Eight s and d bosons between the U(5) and O(6) limits: the lowest L = 6 level

In the interacting boson model of a nucleus, eight bosons occupy one s and five d states. With n_d the number of d bosons, d̃_m = (−1)^m d_(−m) and T_k = [d† × d̃] coupled to rank k,
H = 30 n_d − Q·Q, Q = d†s + s†d̃,
in units of the quadrupole strength. Bound E, the lowest energy with angular momentum L = 6.

After allowing for any numerical error, bounds are rounded outwards (lower ones down, upper ones up), and gaps come from the printed numbers. In the pair matrices, diagonal elements are rounded down, and the others away from zero.

Q is a generator of O(6), and Q·Q = σ(σ + 4) − τ(τ + 3) in the labels of O(6) and O(5). So at L = 6, H = f − σ(σ + 4), with f = 30 n_d + τ(τ + 3), and E is at least the sum of the parts' minima. This L allows τ = 3, 4, 5, 6, 7, … with n_d = τ, τ + 2, …, and f is least at n_d = 3, τ = 3. With σ ≤ 8, E ≥ 108 − 96 ≥ 12.00. The two parts both conserve τ, and together are tridiagonal in n_d, since σ(σ + 4) = 8·12 − P†P with P = d̃·d̃ − s². At τ = 3 the diagonal is (32, 100, 184) and the off-diagonal −(√440, √312), with no eigenvalue below 25.89. Next, τ = 4 has none below 60.06, τ = 5 none below 97.90 and τ = 6 none below 139.26, nor do the remaining τ. So E ≥ 25.89, which is sharp up to rounding, as these matrices are all of H.

H is also a sum over 28 pairs, once one-body terms are shared among 7 partners. On the pair states (s², d²) of spin 0, (sd, d²) of spin 2 and d² of spin 4, the pair Hamiltonian, rounded so that its lowest eigenvalues can only fall, is [−1.4286, −4.4722; −4.4722, 8.2857], [1.4285, 0; 0, 8.2857] and 8.2857, with lowest eigenvalues ≥ −3.174, 1.4285 and 8.2857. So E ≥ 28·(−3.174) ≥ −88.88. Fixing ⟨L·L⟩ = 42 gives −19.65. That optimum is no state, since its unrounded moments give ⟨|d†s − s†d̃|²⟩ ≈ −6.9.

Squares of one-body operators can't be negative, so they can be subtracted from H first, as can any multiple of L·L − 42, which vanishes in this sector. The best choice, rounded, is O₁†·O₁ + 0.99 (L·L − 42), with O₁ = −0.4 d†s + 1.4 s†d̃. The pair matrices become [−0.1722, −1.9678; −1.9678, 19.3935], [−0.4493, 0; 0, 13.4535] and −0.4065, with lowest eigenvalues ≥ −0.3682, −0.4493 and −0.4065. So E ≥ 28·(−0.4493) ≥ −12.59. Unrounded, the bound is −10.59. Reoptimized, it falls to −19.65 without the squares of rank 2, while any other one kind can be left out to these digits.

The lowest L = 6 states of the three symmetry limits, and diagonalization (52 states), give upper bounds. The relaxations' moments are uncertified.
source | bound on E | ⟨n_d⟩ | ⟨n_d²⟩ | ⟨Q·Q⟩
U(5) vibrator | ≤ 32.01 | 3.00 | 9.00 | 58.00
O(6) γ-soft rotor | ≤ 45.34 | 4.11 | 18.31 | 78.00
SU(3) rotor | ≤ 98.33 | 5.44 | 31.17 | 65.01
diagonalization | ≤ 25.90 | 3.16 | 10.29 | 68.89
with squares (40 ms) | ≥ −10.59 | 1.53 | 10.85 | 56.41
pairs and L·L (30 ms) | ≥ −19.65 | 1.77 | 14.17 | 72.77
So 25.89 ≤ E ≤ 25.90, with the lower bound from the tridiagonal matrices. Relative to the quadrupole energy 68.89, the gaps are 20% for the separate Casimirs, 66% for pairs with ⟨L·L⟩ fixed and 53% with squares. Those last two fix only the mean of L·L, and mixing 21/136 of the true L = 16 level into the L = 0 one meets that at the energy (21/136)·232.00 + (115/136)·(−51.63) ≈ −7.83, which no positivity condition could exclude.

Two lower bounds and the upper bound, for even L up to 8:
L | tridiagonal | with squares | E ≤
0 | −51.64 | −51.78 | −51.63
2 | −30.36 | −46.18 | −30.35
4 | −4.35 | −32.34 | −4.34
6 | 25.89 | −10.59 | 25.90
8 | 60.06 | 19.08 | 60.07
E(2) − E(0) lies between 21.27 and 21.29, and the ratio [E(4) − E(0)]/[E(2) − E(0)] between 2.22 and 2.23, which excludes a harmonic vibrator's 2 and a rigid rotor's 10/3.